Frustrating spins 1/2 on a sawtooth chain of 3 triangles

All 7 sites have spin s = 1/2. H = Σ J Sᵢ·Sⱼ over 9 bonds:
J = 1 on 1–3, 2–3, 3–4, 4–5, 5–6, 5–7
J = x on 1–2, 3–5, 6–7
As x rises from 0, bound the first point x* at which the ground state's total spin changes.

Bounds are rounded outwards (lower ones down, upper ones up), and the intercepts and slopes of the states' lines are rounded up. Percentages come from the printed bounds.

Write H = A + xB. For x ≤ 0, Lieb–Mattis applies to the sublattices {1,2,4,6,7} and {3,5}, of spins 5×1/2 = 5/2 and 2×1/2 = 1, so S = 3/2. Let E be the lowest energy with S = 3/2, and F that of the other 3 sectors. Certified diagonalization (<0.1 s) gives, at x = 0:
S | multiplets | energy ≥ | slope ⟨B⟩ ≤
1/2 | 14 | −2.273 | 0.522
3/2 | 14 | −2.455 | 0.628
5/2 | 6 | −0.708 | 0.751
7/2 | 1 | 1.499 | 0.751

Split B into solvable pieces:
  S₁·S₂ ≥ −(1/2)×(1/2 + 1) = −0.75; likewise S₆·S₇
  S₃·S₅ ≥ −(1/2)×(1/2 + 1) = −0.75
So B ≥ −2×0.75 − 0.75 = −2.25. By Weyl, F ≥ −2.273 − 2.25x while E's state at x = 0 gives E ≤ −2.454 + 0.628x, so x* ≥ 0.181/2.878 ≥ 0.0628.

E and F are concave, so they lie above their chords and below their states' lines ⟨A⟩ + x⟨B⟩. The spin holds while one of E's lines is under F's chords, and has changed once one of F's lines is under E's chords. A coarse scan first finds the spin changed at x = 1, so start there.
x = 1: E ≥ −1.885 with line −2.376 + 0.493x, and F ≥ −2.251 (S = 1/2) with line 0.001 − 2.249x.
  −2.454 + 0.628x minus F's chord is −0.181 at 0 and 0.425 at 1, so x* ≥ 1×0.181/0.606 ≥ 0.29.
  0.001 − 2.249x minus E's chord is 2.456 at 0 and −0.363 at 1, so x* ≤ 1×2.456/2.819 ≤ 0.88.
x = 0.5: E ≥ −2.153 with line −2.439 + 0.575x, and F ≥ −2.032 (S = 1/2) with line −1.838 − 0.385x.
  [0, 0.5] is safe: at worst, at 0.5, −2.151 < −2.032.
  −2.439 + 0.575x minus F's chord is −0.1195 at 0.5 and 0.387 at 1, so x* ≥ 0.5 + 0.5×0.1195/0.5065 ≥ 0.617.
  −1.838 − 0.385x minus E's chord is 0.1225 at 0.5 and −0.338 at 1, so x* ≤ 0.5 + 0.5×0.1225/0.4605 ≤ 0.634.
x = 0.64: E ≥ −2.0735 with line −2.4283 + 0.5546x, and F ≥ −2.0875 (S = 1/2) with line −1.8249 − 0.4102x.
  −2.4283 + 0.5546x minus F's chord is −0.119 at 0.5 and 0.014144 at 0.64, so x* ≥ 0.5 + 0.14×0.119/0.133144 ≥ 0.6251.
  −1.8249 − 0.4102x minus E's chord is 0.123 at 0.5 and −0.013928 at 0.64, so x* ≤ 0.5 + 0.14×0.123/0.136928 ≤ 0.6258.

So 0.6251 ≤ x* ≤ 0.6258. The width is 0.11% of the lower end, and Weyl's bound reached 10% of that end. To first order in x, S = 1/2 would cross at (−2.273 + 2.455)/(0.628 − 0.522) ≈ 1.72. Classical spins start to cant near 0.500. Further diagonalization finds a ground state with S = 1/2 at x = 0.628, 1, 1.5, 2, 3, 5 and 10.